The ground-state spin of Mn₁₃Ni as a 14-site fragment of the kagome lattice

Sites 1…6, 8…14 are Mn²⁺ (s = 5/2); site 7 is Ni²⁺ (s = 1). H = Σ J Sᵢ·Sⱼ over 20 bonds (model values, cm⁻¹):
J = 12 on 4–7, 7–10
J = 6 on 1–3, 1–4, 2–5, 2–6, 3–4, 4–5, 6–8, 8–12, 9–10, 9–13, 10–11, 10–13, 11–14, 12–14
J = 4 on 5–7, 7–11
J = 3 on 5–6, 11–12
Without diagonalizing, which total spin from 1/2 to 67/2 has the least energy E(S)? M is the total Sᶻ.

Bounds are rounded outwards (lower ones down, upper ones up) unless marked “about”. Differences and the percentage come from the printed bounds.

Lieb–Mattis fails on the loop 1–3–4–1, with its 3 antiferromagnetic bonds. A best collinear state turns 3, 5, 6, 7, 9, 11, 12 down and frustrates 1–4, 5–6, 5–7, 7–11, 10–13, 11–12, for an energy −642.5 + 2×132.5 = −377.5 and |M| = 3/2. Others tie with it at |M| = 7/2 and 17/2. A matrix-product state certifies E(5/2) ≤ −502.74. Any sector with a lower bound above that is out.

Split H − 18M into solvable pieces, whose minima add up to a lower bound. S(A) sums the spins on the sites A, and a ⊗ b → c gives the sizes of two spins and of their sum. M′ is a piece's own M:
  3 S₂·S₅ − 9M′ is least at 5/2 ⊗ 5/2 → 2: 3×(−5.75) − 9×2 = −35.25; likewise S₁₁·S₁₄
  1.5 S₂·S₆ − 1.5M′ is least at 5/2 ⊗ 5/2 → 0: 1.5×(−8.75) − 1.5×0 = −13.125; likewise S₁₂·S₁₄
  4.5 S₆·S₈ − 9M′ is least at 5/2 ⊗ 5/2 → 1: 4.5×(−7.75) − 9×1 = −43.875; likewise S₈·S₁₂
  2 S₄·S(5,7) is least at 5/2 ⊗ 7/2 → 1: 2×(−11.25) = −22.5; likewise S₁₀·S(7,11)
  1.5 S₆·S(2,8) is least at 5/2 ⊗ 5 → 5/2: 1.5×(−15) = −22.5; likewise S₁₂·S(8,14)
  6 S₇·S(4,10) is least at 1 ⊗ 5 → 4: 6×(−6) = −36
  3 S(1,3,4)² − 16.5M′ is least at spin 5/2: 3×8.75 − 16.5×(5/2) = −15; likewise S(9,10,13)²
  1.5 S(2,5,6)² − 7.5M′ is least at spin 3/2: 1.5×3.75 − 7.5×(3/2) = −5.625; likewise S(11,12,14)²
  2 S(4,5,7)² − 1.5M′ is least at spin 0: 2×0 − 1.5×0 = 0; likewise S(7,10,11)²
Bonds in several pieces get their full J: 2×3 = 6 on 2–5; 3 + 2×1.5 = 6 on 2–6; 4 + 2 = 6 on 4–5; 6 + 4 + 2 = 12 on 4–7; 4.5 + 1.5 = 6 on 6–8 (and bonds equivalent by symmetry). The pieces' fields total 16.5 on 1, 3, 9, 13; 9 + 7.5 + 1.5 = 18 on 2, 5, 6, 11, 12, 14; 16.5 + 1.5 = 18 on 4, 10; 2×1.5 = 3 on 7; 2×9 = 18 on 8. The field missing on single spins costs at most 4×1.5×(5/2) + 15×1 = 30. Subtract the squares' s(s+1) terms, 314.25. The sum is −2×35.25 − 2×13.125 − 2×43.875 − 2×22.5 − 2×22.5 − 36 − 2×15 − 2×5.625 − 30 − 314.25 = −696, so at M = S, E(S) ≥ −696 + 18S. That reaches −502.74 at S ≈ 10.74, and excludes S ≥ 23/2.

A moment bound minimizes ⟨H⟩ requiring only ⟨O†O⟩ ≥ 0 for spin polynomials O of a given degree (at degree 3, scalars and vectors on connected sites), and that S² acts as S(S+1) in the moments used. Optimality adds two facts about a sector's lowest state: ⟨[H, Sᵢ·Sⱼ×Sₖ]⟩ = 0, and ⟨[O, [H, O]]⟩ ≥ 0 for O = Σ c Sᵢ·Sⱼ. Certified bounds on E(S) (costs are for S = 5/2), with a dash where one wasn't run:
S | multiplets | degree 1 (37 moments, <0.1 s) ≥ | degree 2 (1303, 3 s) ≥ | + optimality (1303, 4 s) ≥ | + degree 3 (3874, 29 s) ≥ | trial ≤
1/2 | 6.1×10⁷ | −581.03 | −501.61 | – | – | –
3/2 | 1.2×10⁸ | −586.57 | −504.32 | −503.74 | −502.02 | −499.80
5/2 | 1.7×10⁸ | −590.08 | −505.22 | −504.71 | −503.17 | −502.74
7/2 | 2.0×10⁸ | −591.78 | −503.52 | −503.01 | −501.52 | −499.59
9/2 | 2.3×10⁸ | −591.39 | −498.99 | – | – | –
11/2 | 2.4×10⁸ | −588.06 | −492.32 | – | – | –
13/2 | 2.4×10⁸ | −582.05 | −484.02 | – | – | –
15/2 | 2.3×10⁸ | −574.45 | −474.17 | – | – | –
17/2 | 2.1×10⁸ | −565.39 | −462.77 | – | – | –
19/2 | 1.8×10⁸ | −554.87 | −449.81 | – | – | –
21/2 | 1.5×10⁸ | −542.87 | −435.27 | – | – | –
The spins not listed are already excluded.

Degree 1 removes none; degree 2 removes S = 1/2 and 9/2 to 21/2; optimality removes none; degree 3 removes S = 3/2 and 7/2. E(5/2) is enclosed to 0.43 cm⁻¹ (0.086% of 502.74). So the ground state has S = 5/2, and not the collinear 3/2, 7/2 or 17/2. The lowest level of another spin lies between −502.02 + 502.74 = 0.72 and −499.8 + 503.17 = 3.37 cm⁻¹ higher. In H − hM, no higher spin crosses before h = −501.52 + 502.74 = 1.22 cm⁻¹, about 1.3 T at g = 2 (0.9337 cm⁻¹ per tesla).

Uncertified mean ⟨Sᶻᵢ⟩ at M = S = 5/2 in the last relaxation (trial state in brackets): 0.79 (0.79) on {1,3,9,13}, −1.48 (−1.50) on {2,14}, −1.62 (−1.63) on {4,10}, 1.73 (1.73) on {5,11}, 1.32 (1.37) on {6,12}, 0.63 (0.63) on {7}, −1.18 (−1.24) on {8}. Over all sites they add up to M, apart from rounding.